Where the heavier nuclei go in HeH₃⁴⁺ as an uneven chain

Sites 1–4 are fixed on the z axis at 0, 0.7, 1.75 and 3.15. Arrangement I has He on 1; II has He on 2; III has He on 3; IV has He on 4. The other sites hold protons. An electron in ℝ³ has H = −½Δ − Σ Zᵢ/rᵢ in atomic units, Zᵢ being the 4 charges and rᵢ its distances to them. How do I, II, III and IV rank by the ground energy E, and by E + U with the nuclear repulsion U?

Bounds are rounded outwards (lower ones down, upper ones up). Differences and the percentage come from the printed bounds.

First, each one's point group, its repulsion, and the upper bound from an atomic orbital exp(−Zᵢrᵢ) on the best site:
I (C∞v): U = 2/0.7 + 1/1.05 + 1/1.4 + 2/1.75 + 1/2.45 + 2/3.15 is in [6.70975, 6.70976]. Site 1 feels the potential 1/0.7 + 1/1.75 + 1/3.15 ≈ 2.32, and gives E ≤ −4.10.
II (C∞v): U = 2/0.7 + 2/1.05 + 1/1.4 + 1/1.75 + 2/2.45 + 1/3.15 is in [7.18140, 7.18141]. Site 2 feels the potential 1/0.7 + 1/1.05 + 1/2.45 ≈ 2.79, and gives E ≤ −4.53.
III (C∞v): U = 1/0.7 + 2/1.05 + 2/1.4 + 2/1.75 + 1/2.45 + 1/3.15 is in [6.63038, 6.63039]. Site 3 feels the potential 1/1.05 + 1/1.4 + 1/1.75 ≈ 2.24, and gives E ≤ −4.18.
IV (C∞v): U = 1/0.7 + 1/1.05 + 2/1.4 + 1/1.75 + 2/2.45 + 2/3.15 is in [5.83219, 5.83220]. Site 4 feels the potential 1/1.4 + 1/2.45 + 1/3.15 ≈ 1.44, and gives E ≤ −3.42.

By Lieb's monotonicity theorem, E can't fall if none of the 6 distances shrinks. No matching of equal nuclei does that for any two of I, II, III and IV.

Write E = −k²/2. Relative to −½Δ + k²/2, each k/rᵢ has the eigenvalue 1/n on the nth shell of Sturmians (hydrogen orbitals with exponent k) about its site. Raising these to 1/(N+1) past shell N can only strengthen the attraction, and dropping them only weaken it, so finite matrices enclose E (Birman–Schwinger). The table has these enclosures, and how many of the 6 pairs they order.
N | I | II | III | IV | by E | by E+U | time
2 | [−5.16, −3.53] | [−5.27, −3.78] | [−4.84, −3.33] | [−4.58, −2.68] | 0 | 0 | 0.1 s
4 | [−4.57, −4.03] | [−4.79, −4.34] | [−4.40, −4.12] | [−3.80, −3.36] | 3 | 0 | 0.1 s
6 | [−4.45, −4.25] | [−4.70, −4.55] | [−4.337, −4.256] | [−3.67, −3.51] | 5 | 3 | 0.1 s
8 | [−4.412, −4.325] | [−4.672, −4.608] | [−4.322, −4.283] | [−3.634, −3.562] | 6 | 5 | 0.2 s
12 | [−4.393, −4.365] | [−4.658, −4.638] | [−4.313, −4.298] | [−3.616, −3.589] | 6 | 5 | 0.3 s

N = 12 leaves open I/III in E + U. The ground state is invariant under its point group, and the same shells give a floor ρ under the second invariant level. So an invariant Gaussian trial function with variance σ² has Temple's E ≥ ⟨H⟩ − σ²/(ρ − ⟨H⟩).
I: 204 functions (11 s) give E ≤ ⟨H⟩ ≤ −4.382624 and σ² ≤ 0.000156; with ρ = −2.88, E(I) ≥ −4.382624 − 0.000156/1.502624 ≥ −4.38273.
III: 204 functions (10 s) give E ≤ ⟨H⟩ ≤ −4.307371 and σ² ≤ 0.000139; with ρ = −3.01, E(III) ≥ −4.307371 − 0.000139/1.297371 ≥ −4.30748.

With the best bounds above, the differences in E are I − II in [0.255, 0.276], III − I in [0.07514, 0.07536] and IV − III in [0.691, 0.719]. So II < I < III < IV. The widest enclosure is 2.6% of the least difference between II and IV, 1.022. The single orbitals wrongly put III below I. The differences in E + U are III − IV in [0.079, 0.107], I − III in [0.00400, 0.00424] and II − I in [0.196, 0.217]. So IV < III < I < II.